A bulk donor with uniaxial chiral spin–orbit coupling

In effective atomic units, H = ½p² + 1.5(σ_xp_x + σ_yp_y) + σ_zp_z − 1/r, with Pauli matrices σ. Enclose E, the second level with J_z = L_z + σ_z/2 = 1/2, in the 3D continuum.

Bounds are rounded outwards (lower ones down, upper ones up), and each ε up to which W ≥ 0 is proved is rounded down. Gaps and percentages come from the printed numbers.

Without the attraction, H₀ has the lowest band ½p² − √((1.5p_x)² + (1.5p_y)² + p_z²). Its minimum is at |p| = 1.5, where the energy is E₀ = −1.5²/2 = −1.125.

Giving 0.125p² to the attraction puts its second level in this sector, n = 2, at −0.125/0.25. Then the band of H₀ − 0.125p² starts at −1.5²/1.5 = −1.5. Together, E ≥ −2.0000.

To prove E ≥ ε, show that H − ε has at most one negative eigenvalue. For a share t of the kinetic energy, write H − ε = [t(p² + λ²)/2 − 1/r] + W. The bracket is diagonal in the Sturmians, which are Coulomb functions with the common exponent λ and ⟨1/r⟩ = 1, here times i^ℓ. Its entries are tλn − 1, with n = radial nodes + ℓ + 1, so only the first few are negative. If W ≥ 0, then W ≥ WP(PWP)⁻¹PW for any projector P (Aronszajn), and with P on a few Sturmians that leaves a finite matrix.

Now P takes all Sturmians with n ≤ N. The upper bound is Rayleigh–Ritz's in the same shells, with its own λ, and both are checked in interval arithmetic.
N | functions | λ | t | lower | upper | gap/binding | seconds, given λ
2 | 4 | 1.9 | 0.21 | −1.81 | −0.1 | 5.5 | 0.008
3 | 9 | 1.9 | 0.17 | −1.67 | −1.22 | 1.5 | 0.008
5 | 25 | 1.9 | 0.123 | −1.506 | −1.386 | 0.39 | 0.01
7 | 49 | 1.9 | 0.106 | −1.454 | −1.424 | 0.097 | 0.02
10 | 100 | 1.9 | 0.1 | −1.4366 | −1.43413 | 0.0080 | 0.02
14 | 196 | 1.9 | 0.1 | −1.435142 | −1.435081 | 2.0e-4 | 0.04
20 | 400 | 1.9 | 0.1 | −1.43510839 | −1.43510815 | 7.7e-7 | 0.2
The binding energy obeys 0.31010815 ≤ E₀ − E ≤ 0.31010839, and relative gaps use its lower end. The earlier lower bound falls short of the best upper one by 182% (shared kinetic energy).

Keeping only the lowest angular momenta, at N = 14 and the same λ, with t searched afresh:
max ℓ | its weight in ψ at N = 20 (uncertified) | lower | upper
0 | 0.0092 | −2.03 | −0.1
1 | 0.3152 | −1.81 | −1.22
2 | 0.3395 | −1.63 | −1.30
3 | 0.1577 | −1.55 | −1.347
4 | 0.1130 | −1.488 | −1.411

At N = 14 and λ = 1.9, a small t leaves more Sturmians with tλn < 1, and a large t makes W ≥ 0 fail sooner:
t | 1/(tλ) | W ≥ 0 is proved up to ε = | lower
0.01 | 52.6 | −1.1545 | none found
0.03 | 17.5 | −1.2140 | none found
0.06 | 8.77 | −1.3052 | −1.43530
0.1 | 5.26 | −1.4305 | −1.435142
0.2 | 2.63 | −1.7673 | −1.768

The best Ritz function's moments (uncertified) are ⟨1/r⟩ ≈ 0.558, ⟨r⟩ ≈ 2.25, ⟨σ_xp_x + σ_yp_y⟩ ≈ −1.35, ⟨σ_zp_z⟩ ≈ −0.294 and ⟨σ_z⟩ ≈ 0.0484.

Other levels, bounded the same way:
sector | level | lower | upper | level − E ≥ | ≤
J_z = 3/2 | 1 | −1.61272 | −1.61271 | −0.17762 | −0.17760
J_z = 5/2 | 1 | −1.46480 | −1.46479 | −0.02970 | −0.02968
J_z = 1/2 | 1 | −2.07124 | −2.07123 | −0.63614 | −0.63612

Varying a factor on the coupling:
factor | E₀ | binding at least | at most
0.3 | −0.10125 | 0.20730 | 0.20731
0.7 | −0.55125 | 0.28344 | 0.28345
1 | −1.125 | 0.31010 | 0.31011
1.4 | −2.205 | 0.32647 | 0.32650